Three proposed lower bounds for masses 3, 1 and ∞ and charges −1, −1/2 and 8

In the 3D continuum (ħ = 1), three particles with masses 3, 1 and ∞ and charges −1, −1/2 and 8 have
H = p₁²/6 + p₂²/2 + 1/(2r₁₂) − 8/r₁₃ − 4/r₂₃.
E is the bottom of the spectrum, with particle 3 fixed.
Test these claims.
(a) In exp(−24r₁₃ − 4r₂₃), H has a mean of −102.076 and a variance of 3.264. The continuum starts at −96, so by Temple's inequality E ≥ −102.076 − 3.264/(102.076 − 96).
(b) 1/r₁₂ ≥ 1/(r₁₃ + r₂₃) ≥ (1/r₁₃ + 1/r₂₃)/4 lowers both attractions by 1/8, so E ≥ −3·(63/8)²/2 − (31/8)²/2.
(c) Particle 1 has at least −96, and screens particle 2's attraction from 4 to 7/2, so E ≥ −96 − 1·(7/2)²/2.

Final and intermediate bounds are rounded outwards (lower ones down, upper ones up) unless marked otherwise, with their coefficients rounded in the safe direction and a claim's variance up. The gap comes from the printed bounds.

1. A trial state. Any state's mean energy bounds E from above. Put r₁₂ = x + y, r₁₃ = x + z, r₂₃ = y + z, with volume r₁₂r₁₃r₂₃ dx dy dz. For the weight exp(−αx − βy − γz), let Π = αβγ. In units of 1/Π³, the overlap (the integral of 1) is 2(α + β + γ)(αβ + αγ + βγ) − 4Π, and the integral of 1/r₁₂ is 2α²β² + (α + β + γ)Π. By parts, ψ = e^(−F) has ⟨p²⟩ = ⟨∇²F⟩/2. Take ψ = exp(−7r₁₃/2 − r₂₃/2).
ψ² has (α, β, γ) = (7, 1, 8), Π = 56 and overlap 2·16·71 − 4·56 = 2048. 1/r₁₂ gives 2·7² + 896 = 994, 1/r₁₃ gives 2·56² + 896 = 7168 and 1/r₂₃ gives 2·8² + 896 = 1024.
Then p₁² gives (7/2)·7168 = 25088 and p₂² gives (1/2)·1024 = 512. The kinetic energy is (1/6)·25088 + (1/2)·512 = 13312/3 and the net attraction is −(1/2)·994 + 8·7168 + 4·1024 = 60943.
Multiplying the exponents by λ gives ⟨H⟩ ≤ 2.166667λ² − 29.75732λ. At λ ≈ 6.867, E ≤ −29.75732²/(4·2.166667) ≤ −102.172.

2. A bound that holds. Without 1/(2r₁₂) the ground state is exp(−24r₁₃ − 4r₂₃), at −96 − 8 = −104, and the next level is 6 higher. The bare ground state has ⟨r₁₂⟩ = 3/48 + 3/8 − (3·24² + 7·24·4 + 3·4²)/(2·28³) ≤ 0.3818, so by Cauchy–Schwarz 1/(2r₁₂) is at least (1/2)/0.3818 times its projector. That lifts this one state and leaves the next level where it is.
E ≥ −104 + min((1/2)/0.3818, 6) ≥ −102.691.

3. The claims.
(a) comes to about −102.613, which the bounds here don't decide. The argument fails. Temple needs a lower bound on the second level, and the tail −7/(2r) puts infinitely many levels below −96. Dropping the repulsion proves only that the second level is at least −98.
(b) comes to −100.532 (rounded down), and is false: the trial state lies at least 1.64 below it. The second inequality is reversed: at the radii 1/24 and 1/2 its sides are 1.85 and 6.5.
(c) comes to −102.125, and is false: the trial state lies at least 0.047 below it. By Newton's theorem 1/(2r₂₃) is the most that a spherical cloud can repel, so this is an upper bound.

Result: −102.691 ≤ E ≤ −102.172. The gap is 0.51% of the trial state's total binding, 102.172.